The best order of 7 unequal parallel dipoles in a linear harmonic trap

7 classical particles move on the x axis: 3 of kind A (moment q = 1, trap energy 0.5x²), 2 of kind B (moment q = 2, trap energy 2x²) and 2 of kind C (moment q = 3, trap energy x²). A pair at distance r adds qq′/r³. Find the order in the ground state, and enclose its energy E₀.

Bounds, including the cost of other orders, are rounded outwards (lower ones down, upper ones up), and the closest rival's energy down and its slack up. Percentages come from the printed bounds.

Clusters first. Write each trap energy as kx²/2. The k total 15, so Lagrange's identity bounds the trap energy below by Σ_pairs kk′r²/30, and each pair can be minimized alone.
pair | number | energy | best r | minimum
AA | 3 | (1/30)r² + 1/r³ | 2.141 | 0.2547
AB | 6 | (2/15)r² + 2/r³ | 1.864 | 0.7721
AC | 6 | (1/15)r² + 3/r³ | 2.322 | 0.5991
BB | 1 | (8/15)r² + 4/r³ | 1.623 | 2.3405
BC | 4 | (4/15)r² + 6/r³ | 2.021 | 1.8160
CC | 1 | (2/15)r² + 9/r³ | 2.518 | 1.4091
So E₀ ≥ 20.00. The sum of a triple's three such pair energies has the minimum (certified as below) AAA 1.009 (×1), ABA 1.994 (×6), ACA 1.831 (×6), ABB 4.551 (×3), ABC 3.552 (×12), ACC 3.330 (×3), BBC 7.254 (×2), CBC 5.706 (×2). Each pair lies in 5 triples, and dividing the total by 5 gives E₀ ≥ 23.22. The 35 clusters of 4, divided by 10, give 27.41. The 21 clusters of 5, divided by 10, give 31.52.

In a fixed order each pair energy is convex in x′ − x, so it lies above its tangent at trial positions, a constant force 3qq′/r⁴. The particles then decouple. With G the net force on one from the others, minimizing kx²/2 − Gx gives E ≥ E_trial − Σ (kx − G)²/(2k) for that whole order. Take AACBBCA at −3.64, −2.65, −1.52, −0.3, 0.77, 2.06, 3.36. For each later particle, a row gives the distance, the pair energy and the force on that particle.
A₁ | 0.99, 1.03061, 3.1231 | 2.12, 0.31486, 0.4456 | 3.34, 0.05368, 0.0482 | 4.41, 0.02332, 0.0159 | 5.7, 0.0162, 0.0085 | 7, 0.00292, 0.0012
A₂ | 1.13, 2.07915, 5.5199 | 2.35, 0.15411, 0.1967 | 3.42, 0.05, 0.0439 | 4.71, 0.02871, 0.0183 | 6.01, 0.00461, 0.0023
C₃ | 1.22, 3.30424, 8.1252 | 2.29, 0.49963, 0.6545 | 3.58, 0.19615, 0.1644 | 4.88, 0.02581, 0.0159
B₄ | 1.07, 3.26519, 9.1547 | 2.36, 0.45647, 0.5803 | 3.66, 0.04079, 0.0334
B₅ | 1.29, 2.795, 6.5 | 2.59, 0.11511, 0.1333
C₆ | 1.3, 1.3655, 3.1512
particle | G | kx | slack
A₁ | −3.6425 | −3.64 | 3.1×10⁻⁶
A₂ | −2.658 | −2.65 | 3.2×10⁻⁵
C₃ | −2.9945 | −3.04 | 0.00052
B₄ | −1.3983 | −1.2 | 0.0049
B₅ | 3.2357 | 3.08 | 0.0030
C₆ | 4.1203 | 4.12 | 2.3×10⁻⁸
A₇ | 3.3373 | 3.36 | 0.00026
The rows' pair energies sum to 1.44159 + 2.31658 + 4.02583 + 3.76245 + 2.91011 + 1.3655, and the trap adds 23.70065. The minimum for AACBBCA is therefore in [39.5139, 39.5228].

trial for AACBBCA | lower | upper | gap/E₀
equal spacing 1.2 from −3.9, matched to the equilibrium | 29 | 41 | 30%
equilibrium rounded to 0.1 | 33.8 | 39.7 | 15%
equilibrium rounded to 0.01 | 39.5139 | 39.5228 | 0.023%
equilibrium rounded to 0.001 | 39.522291 | 39.522329 | 9.6×10⁻⁵%
Measured from the final upper bound, the cluster bounds leave 49%, 41%, 31% and 20%.

The closest rival, ACABBCA, taken at −3.59, −2.31, −1.23, −0.29, 0.78, 2.06, 3.36, has the unbalanced forces 0.063, −0.004, −0.194, 0.198, −0.225, 0.184, −0.023, so it can't go below its energy less its slack, 39.713 − 0.041 = 39.672. Certifying all 108 orders (up to reflection) at their equilibria, in interval arithmetic, took 0.2 s. The table has the lowest 14 and the highest two.
rank | order | spacings | E, at least
1 | AACBBCA | 0.99, 1.13, 1.22, 1.07, 1.29, 1.30 | 39.522326
2 | ACABBCA | 1.27, 1.08, 0.94, 1.07, 1.29, 1.30 | 39.712
3 | AACBBAC | 0.99, 1.13, 1.22, 1.07, 1.00, 1.17 | 39.888
4 | ACABBAC | 1.27, 1.08, 0.94, 1.06, 0.99, 1.17 | 40.085
5 | AAABBCC | 0.99, 0.88, 0.98, 1.07, 1.22, 1.48 | 40.178
6 | ACBBAAC | 1.30, 1.29, 1.06, 0.93, 0.82, 1.14 | 40.320
7 | CAABBAC | 1.14, 0.82, 0.93, 1.06, 0.99, 1.17 | 40.69
8 | ACBABCA | 1.29, 1.27, 0.90, 0.90, 1.27, 1.29 | 40.93
9 | AABBCCA | 1.01, 1.06, 1.08, 1.18, 1.37, 1.27 | 41.01
10 | AABBCAC | 1.01, 1.06, 1.07, 1.17, 1.06, 1.15 | 41.30
11 | ACBABAC | 1.29, 1.27, 0.90, 0.89, 0.98, 1.16 | 41.34
12 | AABBACC | 1.01, 1.06, 1.07, 0.91, 1.03, 1.45 | 41.64
13 | AAACBBC | 0.97, 0.86, 1.04, 1.17, 1.08, 1.40 | 41.69
14 | AACABBC | 0.98, 1.11, 1.02, 0.91, 1.07, 1.40 | 41.72
107 | BCAAACB | 1.14, 0.93, 0.71, 0.71, 0.93, 1.14 | 61.26
108 | BAAACCB | 0.88, 0.72, 0.71, 0.92, 1.20, 1.15 | 61.33
The first equilibrium's energy is at most 39.522327. So 39.522326 ≤ E₀ ≤ 39.522327, and the ground state is AACBBCA. Any inequivalent order costs at least 0.18 more, about 0.46% of E₀.